Weighted clusters for the mixed-spin (1/2, 1) XXZ model on a 3/8-depleted simple cubic lattice, J = (1, 0.6), Δ = 0.5

Spins 1/2 (A and B sites) and 1 (C sites) sit on an infinite simple cubic lattice with 3/8 of its sites removed. Its 3D cell has five sites (A, B1, B2, C1, C2), and B1(0,−1,0) is B1 shifted by (0,−1,0) cells. Each cell's eight bonds form two symmetry classes:
class 1, J₁ = 1: A–B1, A–B1(0,−1,0), A–B2, A–B2(0,0,1) (making sheets)
class 2, J₂ = 0.6: B1–C1, B1–C2, B2–C1(−1,0,−1), B2–C2(1,−1,0) (making chains)
H = Σ J (SˣᵢSˣⱼ + SʸᵢSʸⱼ + Δ SᶻᵢSᶻⱼ) counts each bond once, with Δ = 0.5 and ħ = 1. Bound the ground-state energy per site, e.

Bounds are rounded outwards (lower ones down, upper ones up), and the levels in the term-by-term sum down. Unless stated otherwise, gaps and percentages come from the printed numbers.

Let t₁, t₂ be the means of ⟨SˣSˣ + SʸSʸ⟩ over each class and z₁, z₂ those of ⟨SᶻSᶻ⟩ over each class. Then e = 0.8 t₁ + 0.48 t₂ + 0.4 z₁ + 0.24 z₂. One bond splits by its total Sᶻ, with levels −0.625, 0.375, 0.125 in class 1; −0.075 ± √0.185625, 0.15 in class 2. Term by term, e ≥ −(4/5) × 0.625 − (4/5) × 0.5059 > −0.9048.

Any state bounds e from above. These repeat a unit along the given cell vectors, perhaps with commuting or disjoint gates on top, so that interval arithmetic can evaluate them on the infinite lattice.
optimized unit | repeated by | e ≤
five unentangled spins | (1,0,0) (0,1,0) (0,0,1) | −0.44 + 10⁻⁶
five spins with 8 commuting gates exp(−iθSᶻSᶻ), one a bond, in local axes | (1,0,0) (0,1,0) (0,0,1) | −0.5066
one 10-site cluster | (2,−1,1) (0,1,0) (0,0,1) | −0.4846
one 10-site cluster joined by two 4-site gates | (2,−1,1) (0,1,0) (0,0,1) | −0.5048

For Anderson's cluster bound, spread one cell's total couplings, 4 for t₁, 2.4 for t₂, 2 for z₁ and 1.2 for z₂, over the matching terms in a cluster, to make an operator W. Averaged over its symmetry copies, ⟨W⟩ = 5e in the ground state, so e ≥ λ/5 for its lowest eigenvalue λ. The weights can be tuned, and other terms added with weights that cancel over equivalent places, since neither changes that average. These are six of 43 clusters tried with tuned weights, each the best trade-off of bound and simplicity in its size range, except V, picked as a weaker contrast:
I, C1 with its two neighbours and two further sites: C1, B1, B2(1,0,1), A, A(0,1,0)
II, B1 with its four neighbours and one further site: B1, A, A(0,1,0), C1, C2, B1(0,−1,0)
III, A with its four neighbours and three further sites: A, B1(0,−1,0), B1, B2, B2(0,0,1), A(0,−1,0), C1(0,−1,0), C2(0,−1,0)
IV, B1 with its four neighbours and five further sites: B1, A, A(0,1,0), C1, C2, B1(0,−1,0), B2, B2(0,0,1), B2(0,1,0), B2(0,1,1)
V, C1 with its two neighbours and eight further sites: C1, B1, B2(1,0,1), A, A(1,0,0), A(0,1,0), A(1,0,1), B1(0,1,0), B1(0,−1,0), B2(1,0,0), B2(1,0,2)
VI, B1 with its four neighbours and eight further sites: B1, A, A(0,1,0), C1, C2, B1(0,1,0), B1(0,−1,0), B2(−1,1,0), B2(1,0,1), B2, B2(0,1,0), B2(0,0,1), B2(0,1,1)

The table has certified lower bounds on e, with the number of free weights in brackets. The gap is from a row's best bound to the best trial state's energy, relative to that energy's magnitude, 0.5066.
cluster | sites | bonds by class | equal weights | tuned weights | added pair terms | added three-site terms | gap | seconds
I | 5 | 2+2 | −0.6349 | −0.5974 (2) | none free | none free | 18% | 0.1
II | 6 | 3+2 | −0.5904 | −0.5505 (4) | −0.5505 (6) | −0.5505 (10) | 8.7% | 0.2
III | 8 | 5+2 | −0.5629 | −0.5384 (6) | −0.5375 (12) | −0.5375 (16) | 6.1% | 0.9
IV | 10 | 7+2 | −0.5774 | −0.5365 (8) | −0.5334 (22) | −0.5334 (36) | 5.3% | 3
V | 11 | 8+2 | −0.6760 | −0.5764 (2) | none free | none free | 14% | 1
VI | 13 | 8+4 | −0.5931 | −0.5307 (6) | −0.5272 (10) | not run | 4.1% | 7
On VI, tuned weights close 72% of the gap from −0.5931 and added pair terms 4.0%. The 10 sites of IV beat the 11 of V by 0.043.

Number the sites of VI from 1 to 13. Each row's terms share its weight evenly.
for | terms | equal weight | mean in a ground state of that W | tuned weight
t₁ | 1–2, 1–3 | 1 | −0.175 | 3.1
t₁ | 2–7, 3–6 | 1 | −0.318 | 0.3
t₁ | 2–10, 2–12, 3–11, 3–13 | 2 | −0.318 | 0.6
t₂ | 1–4, 1–5 | 1.2 | −0.523 | 2.3
t₂ | 4–9, 5–8 | 1.2 | −0.690 | 0.1
z₁ | 1–2, 1–3 | 0.5 | −0.029 | 0.8
z₁ | 2–7, 3–6 | 0.5 | −0.083 | 0.4
z₁ | 2–10, 2–12, 3–11, 3–13 | 1 | −0.083 | 0.8
z₂ | 1–4, 1–5 | 0.6 | −0.138 | 0.9
z₂ | 4–9, 5–8 | 0.6 | −0.265 | 0.3
Equal weights let t₁ be −0.318 on 2–10 but −0.175 on the equivalent 1–2. Tuning gives these two terms the weights 0.15 and 1.6, and both means become −0.275 in a mixture of the tuned W's lowest states. For total Sᶻ = 1/2, 3/2, 5/2, 7/2, 9/2, W's lowest levels are −2.6543, −2.6415, −2.6105, −2.5329, −2.3473, and no other sector goes below the least of them. With these rounded weights, interval Cholesky factorization proves W ≥ −2.6543, so e ≥ −0.5309. The table's −0.5307 comes from a separate certificate, with the weights tuned to seven decimals.

That optimum still tells apart operators that the lattice makes equivalent. Added terms equalize the sets (a), (b) and (c) in turn, each the best of up to four tried, using three of the four further free weights.
set | added terms | mean just before its turn | weight
(a) | SˣSˣ + SʸSʸ on 1–10, 1–11, 1–12, 1–13 | 0.211 | −0.56
(a) | SˣSˣ + SʸSʸ on 6–11, 6–13, 7–10, 7–12 | 0.251 | 0.56
(b) | SˣSˣ + SʸSʸ on 1–6, 1–7 | 0.217 | −0.28
(b) | SˣSˣ + SʸSʸ on 10–12, 11–13 | 0.248 | 0.28
(c) | Sᶻ₁Sᶻ₁₀, Sᶻ₁Sᶻ₁₁, Sᶻ₁Sᶻ₁₂, Sᶻ₁Sᶻ₁₃ | 0.005 | −0.17
(c) | Sᶻ₆Sᶻ₁₁, Sᶻ₆Sᶻ₁₃, Sᶻ₇Sᶻ₁₀, Sᶻ₇Sᶻ₁₂ | 0.030 | 0.17
The ten earlier weights are now 2.4, 0.48, 1.12, 2.35, 0.05, 1.69, 0.2, 0.11, 0.9, 0.3. With this rounding, W ≥ −2.6386, so e ≥ −0.5278, a gain of 0.0031. With unrounded weights, the three steps bring 61%, 18% and 20% of the gain (99% in all, owing to rounding). The table's −0.5272 comes from a separate certificate, with all ten free weights tuned to seven decimals.

The best lower bound is the table's entry for VI with added pair terms, whose certificate isn't printed. So −0.5272 ≤ e ≤ −0.5066, which is 0.0666 to 0.0872 below the unentangled state's −0.44. Quantum Monte Carlo on 1080 sites at temperature 1/20 gives an uncertified −0.5108 ± 0.0002, 80% of the way from the lower bound to the upper.
uncertified mean | optimum of cluster VI | best trial state | difference × coefficient in e
t₁ | −0.2731 | −0.2607 | 0.0099
t₂ | −0.5528 | −0.5382 | 0.0070
z₁ | −0.0530 | −0.0470 | 0.0024
z₂ | −0.0920 | −0.0873 | 0.0011
The last column adds up to 0.0204, which differs from cluster VI's gap of 0.0206 owing to rounding.

Retuning cluster IV, without added terms, at other values of Δ gives these bounds, beside its uncertified means:
Δ | e ≥ | t₁ | t₂ | z₁ | z₂
−0.1 | −0.4910 | −0.28 | −0.57 | −0.04 | −0.08
0.1 | −0.5052 | −0.28 | −0.57 | −0.04 | −0.08
0.3 | −0.5203 | −0.28 | −0.57 | −0.05 | −0.09
0.7 | −0.5543 | −0.28 | −0.56 | −0.06 | −0.10
0.9 | −0.5753 | −0.27 | −0.51 | −0.08 | −0.13
1.3 | −0.6795 | −0.13 | −0.24 | −0.20 | −0.41
Used as a trial state at another Δ, the original ground state has energy e + (0.8 z₁ + 0.48 z₂)(Δ − 0.5), which can't be below that row's bound. Since e ≤ −0.5066, Δ = 0.9 gives 0.8 z₁ + 0.48 z₂ ≥ (−0.5753 + 0.5066)/0.4 ≥ −0.172 and Δ = −0.1 gives 0.8 z₁ + 0.48 z₂ ≤ (−0.4910 + 0.5066)/(−0.6) ≤ −0.026.